How a Zeeman field on C3 polarizes the rest of tetracyanoethylene

Tetracyanoethylene, C₆N₄, has the SMILES N#CC(C#N)=C(C#N)C#N, whose order numbers its heavy atoms. It is held planar, with these (y, z) in Å and their images under y → −y and z → −z: N1 (−2.06, −2.20), C2 (−1.43, −1.22), C3 (−0.69, 0). Ĥ is the Coulomb Hamiltonian of 10 π electrons (54 more are frozen) in 10 orbitals: π₁² π₂² π₃² π₄² π₅² of Hartree–Fock (RHF) in cc-pVDZ, and the 5 virtual π combinations closest to the STO-3G space. Its rounded integrals define a finite-basis problem, not the continuum one. Energies are in Eh, with totals counted from E(RHF) = −444.941 Eh. The Fock levels are π₁ −0.652 (25% each on C3 and C6), π₂ −0.568, π₃ −0.539, π₄ −0.530, π₅ −0.434 (21% each on C3 and C6), π₆ −0.003 (28% each on C3 and C6), π₇ 0.238, π₈ 0.250, π₉ 0.308 and π₁₀ 0.414 (18% each on C3 and C6). Percentages are uncertified weights of orbitals on atoms and, below, of vectors in excitations i → a of the RHF determinant (only the largest are listed).

ψ is the lowest of 4936 ¹Ag states (in D₂h), with energy E₀. Let O_b be the π spin S_z on atom b, in Löwdin-orthogonalized projections of the valence STO-3G functions. Adding −εO_a to Ĥ, where a is C3, changes ⟨O_b⟩ by εR_b to first order. Bound R_b, first when b is C7. Bounds are rounded outwards. Widths are taken from the printed bounds; other table entries, intermediate steps and diagnostics use unrounded values.

As an exception, the self-response's ratio to the uncoupled one comes from the printed numbers. Its range is rounded outwards.

R_b = 2⟨f|K⁻¹|g⟩, where K = Ĥ − E₀, and f and g are O_aψ and O_bψ, both triplets. An untimed diagonalization, then verified, supplies ψ and the gap in K ⪰ Δ for each symmetry in which f has a part:
symmetry | states | lowest state | Δ | f consists of | ‖f‖ | ‖g‖ | ⟨f, g⟩
³Ag | 7360 | 39% π₂ → π₆ | 0.256 | 24% π₂ → π₆ and 22% π₁ → π₉ | 0.1375 | 0.201 | −0.0046
³B₂u | 7460 | 74% π₅ → π₆ | 0.131 | 29% π₅ → π₆ and 27% π₁ → π₆ | 0.3832 | 0.2035 | 0.0133

For any x and y, with residuals r = f − Kx and s = g − Ky, J = ⟨f, y⟩ + ⟨x, s⟩ is off by ⟨r|K⁻¹|s⟩. As ‖2K⁻¹ − 1/Δ‖ ≤ 1/Δ, R_b lies in 2J + (⟨r, s⟩ ± ‖r‖‖s‖)/Δ, summed over symmetries (Barnsley–Robinson). With x = y = 0 this is (−0.004645 ± 0.1375×0.2010)/0.256 + (0.01328 ± 0.3832×0.2035)/0.131 ≈ [−0.63, 0.79]. Taking x = f/ω, with f's mean excitation energy ω = 0.511 and 0.259, and y likewise, gives 0.0815 + (−0.001087 ± 0.05169×0.08162)/0.256 + (0.02221 ± 0.2920×0.08874)/0.131 ≈ [0.03, 0.47]. Later rows make J stationary in larger spaces: the span of O_cψ over all atoms c, or excitations of the determinant. Widths are relative to the uncertified R_b = 0.223.
x and y | dimension | ms | 2J | centre shift | ± | R_b | relative width | R_a
x = y = 0 | 0 | 980 | 0 | 0.083 | 0.703 | [−0.63, 0.79] | 637% | [0.00, 2.39]
x ∝ f, y ∝ g | 2 | 1300 | 0.082 | 0.165 | 0.214 | [0.03, 0.47] | 197% | [1.21, 2.54]
span of all O_cψ | 5 | 1100 | 0.2225 | 0.0019 | 0.0383 | [0.186, 0.263] | 35% | [1.67, 1.92]
singles | 13 | 5700 | 0.093 | 0.277 | 0.964 | [−0.60, 1.34] | 870% | [0.86, 5.01]
up to doubles | 209 | 4300 | 0.085 | 0.289 | 0.967 | [−0.60, 1.35] | 874% | [0.93, 5.19]
up to triples | 1461 | 2900 | 0.205 | 0.113 | 0.282 | [0.03, 0.61] | 260% | [1.60, 3.05]
up to quadruples | 4945 | 3600 | 0.205 | 0.116 | 0.242 | [0.07, 0.57] | 224% | [1.63, 2.81]
up to quintuples | 9875 | 11000 | 0.2222 | 0.0061 | 0.0153 | [0.213, 0.244] | 14% | [1.716, 1.798]

Pooling the symmetries, with one gap and total norms, would make the doubles' interval 1.3 times as wide. The 5 vectors made from the correlated ψ give an interval 25 times narrower than the 209 excitations of the determinant.

For all atoms, beside the uncertified sum over uncoupled RHF orbitals:
b | bonds from C3 | ⟨f, g⟩ | uncoupled | x ∝ f, y ∝ g | span of all O_cψ | up to quintuples | first of all the trial spaces to fix the sign
C3 | 0 | 0.1658 | 0.381 | [1.21, 2.54] | [1.67, 1.92] | [1.716, 1.798] | x ∝ f, y ∝ g
C2, C4 | 1 | −0.0179 | −0.015 | [−0.46, −0.02] | [−0.237, −0.160] | [−0.217, −0.186] | x ∝ f, y ∝ g
C6 | 1 | −0.1280 | −0.285 | [−2.37, −1.04] | [−1.74, −1.50] | [−1.624, −1.542] | x ∝ f, y ∝ g
N1, N5 | 2 | 0.0100 | 0.012 | [0.07, 0.47] | [0.26, 0.38] | [0.302, 0.342] | x ∝ f, y ∝ g
C7, C9 | 2 | 0.0086 | 0.004 | [0.03, 0.47] | [0.186, 0.263] | [0.213, 0.244] | x ∝ f, y ∝ g
N8, N10 | 3 | −0.0196 | −0.049 | [−0.58, −0.18] | [−0.49, −0.38] | [−0.456, −0.416] | x ∝ f, y ∝ g

The signs provably alternate with the number of bonds. By the best bounds on R_a, the self-response is 4.50 to 4.72 times the uncoupled one.